Bound states of a tree with nine attractive vertices and one lead

The wires are AB, AC, BE, CD, DG, FI, GJ, JK of length 1; EF, GH, JL of length 2. A half-infinite lead starts at J. A continuous ψ has the energy ∫ψ′² + Σαψ(vertex)², with α = −1 at A, B, C, D, E, F, G, K and L; α = 0 at H, I and J. Count the levels λ = −κ² below the continuum, and bound them.

Bounds on λ and κ are rounded outwards (lower ones down, upper ones up), and for the supersolution κ coth κℓ is rounded down and κ/sinh κℓ up. Percentages and factors come from the printed bounds, and are rounded up.

For given vertex values, named after the vertices, the least energy is approached with ψ linear on the wires and nearly constant on the leads:

A² + B² + C² + D² + E²/2 + F²/2 + 3G²/2 + H²/2 + I² + 5J²/2 − L²/2 − 2AB − 2AC − 2BE − 2CD − 2DG − EF − 2FI − GH − 2GJ − 2JK − JL
= (1/2)(H − G)² + (I − F)² − (1/2)(F + E)² + (E − B)² − (1/2)(L + J)² + (A − B − C)² − (B + C)² + (C − D)² + (G − D − J)² − (D + J)² + 3(J − K/3)² − (1/3)K².

With five negative squares, there are exactly five negative levels.

Cutting every wire at its midpoint lowers all levels, and forcing ψ = 0 at a vertex's neighbours raises the lowest. Either way, each attractive vertex is left at the centre of a star, whose κ solves one equation.

vertex | cut star | pinned star
A, B, C, D | κ[2 tanh(κ/2)] = 1, κ ≤ 1.044 | unbound: Σ1/ℓ = 2 ≥ 1
E, F | κ[tanh(κ/2) + tanh(κ)] = 1, κ ≤ 0.888 | unbound: Σ1/ℓ = 3/2 ≥ 1
G | κ[2 tanh(κ/2) + tanh(κ)] = 1, κ ≤ 0.745 | unbound: Σ1/ℓ = 5/2 ≥ 1
K | κ[tanh(κ/2)] = 1, κ ≤ 1.544 | unbound: Σ1/ℓ = 1 ≥ 1
L | κ[tanh(κ)] = 1, κ ≤ 1.2 | κ[coth(2κ)] = 1, κ ≥ 0.957

So −2.39 ≤ λ₁ ≤ −0.915.

For given vertex values, the least energy plus κ²∫ψ² is a quadratic form. Its matrix Q has the diagonal α + κ×(leads) + Σκ coth κℓ and the off-diagonals −κ/sinh κℓ. At κ = 1.01, (κ coth κℓ, κ/sinh κℓ) is (1.318, 0.849) for ℓ = 1; (1.046, 0.273) for ℓ = 2. Rounded down and applied to (8, 7, 8, 7, 5, 3, 5, 2, 2, 8, 22, 50), Q gives

A: 1.636×8 − 0.849×(7 + 8) = 0.353
B: 1.636×7 − 0.849×(8 + 5) = 0.415
C: 1.636×8 − 0.849×(8 + 7) = 0.353
D: 1.636×7 − 0.849×(8 + 5) = 0.415
E: 1.364×5 − 0.849×7 − 0.273×3 = 0.058
F: 1.364×3 − 0.273×5 − 0.849×2 = 1.029
G: 2.682×5 − 0.849×(7 + 8) − 0.273×2 = 0.129
H: 1.046×2 − 0.273×5 = 0.727
I: 1.318×2 − 0.849×3 = 0.089
J: 4.692×8 − 0.849×(5 + 22) − 0.273×50 = 0.963
K: 0.318×22 − 0.849×8 = 0.204
L: 0.046×50 − 0.273×8 = 0.116

Such a positive vector with no negative row (a supersolution) makes Q positive semidefinite, so λ₁ ≥ −1.0201. In general Q has one negative pivot for each level below −κ². Take the pivots from A to L.

At κ = 1.002 they are 1.63, 1.18, 1.02, 0.918, 0.566, 1.22, 1.76, 0.996, 0.717, 4.24, 0.144, 6.8×10⁻⁶, and at 1.001 the negative one is L's −0.0012, so −1.0041 ≤ λ₁ ≤ −1.0020.
At κ = 0.951 they are 1.57, 1.09, 0.887, 0.729, 0.255, 0.949, 0.549, 0.841, 0.065, −7.82, 0.380, 0.0024, and at 0.95 the negative ones are I's −0.10 and L's −0.014, so −0.9045 ≤ λ₂ ≤ −0.9025.
At κ = 0.783 they are 1.39, 0.805, 0.377, −0.780, 2.10, 0.995, 1.60, 0.781, 0.323, 3.38, −0.046, 0.0036, and at 0.782 the negative ones are D's −0.80, K's −0.047 and L's −0.00059, so −0.6131 ≤ λ₃ ≤ −0.6115.
At κ = 0.697 they are 1.31, 0.665, 0.031, −25.9, 0.978, 0.807, 1.06, 0.660, −0.088, 4.89, −0.018, 0.036, and at 0.696 the negative ones are D's −30, I's −0.096, K's −0.023 and L's −0.015, so −0.4859 ≤ λ₄ ≤ −0.4844.
At κ = 0.401 they are 1.11, 0.249, −2.70, 1.46, 0.0051, −38.9, 3.20, 0.540, −0.022, 19.1, 0.0034, −0.564, and at 0.4 the negative ones are C's −2.7, F's −70, I's −0.026, K's −0.0033 and L's −0.21, so −0.16081 ≤ λ₅ ≤ −0.16000.

Against those upper bounds, κ² of the deepest cut stars overstates the binding energies by at most a factor of 2.4, 60%, 79%, a factor of 2.3 and a factor of 6.9, and the supersolution, with κ set just above the numerical ground state's, overstates the first by at most 1.9%.

With R the inverse of the zero-energy form's matrix, changing one α by −1/Rᵥᵥ makes that form singular, and a level passes through zero.

vertex | α | Rᵥᵥ | the count becomes
A | −1 | 0 | 5 for every α
B | −1 | −1 | 4 for α ≥ 0
C | −1 | 0 | 5 for every α
D | −1 | −1 | 4 for α ≥ 0
E | −1 | 0 | 5 for every α
F | −1 | −2 | 4 for α ≥ −1/2
G | −1 | 0 | 5 for every α
H | 0 | 2 | 6 for α < −1/2
I | 0 | −1 | 4 for α ≥ 1
J | 0 | 0 | 5 for every α
K | −1 | −3 | 4 for α ≥ −2/3
L | −1 | −2 | 4 for α ≥ −1/2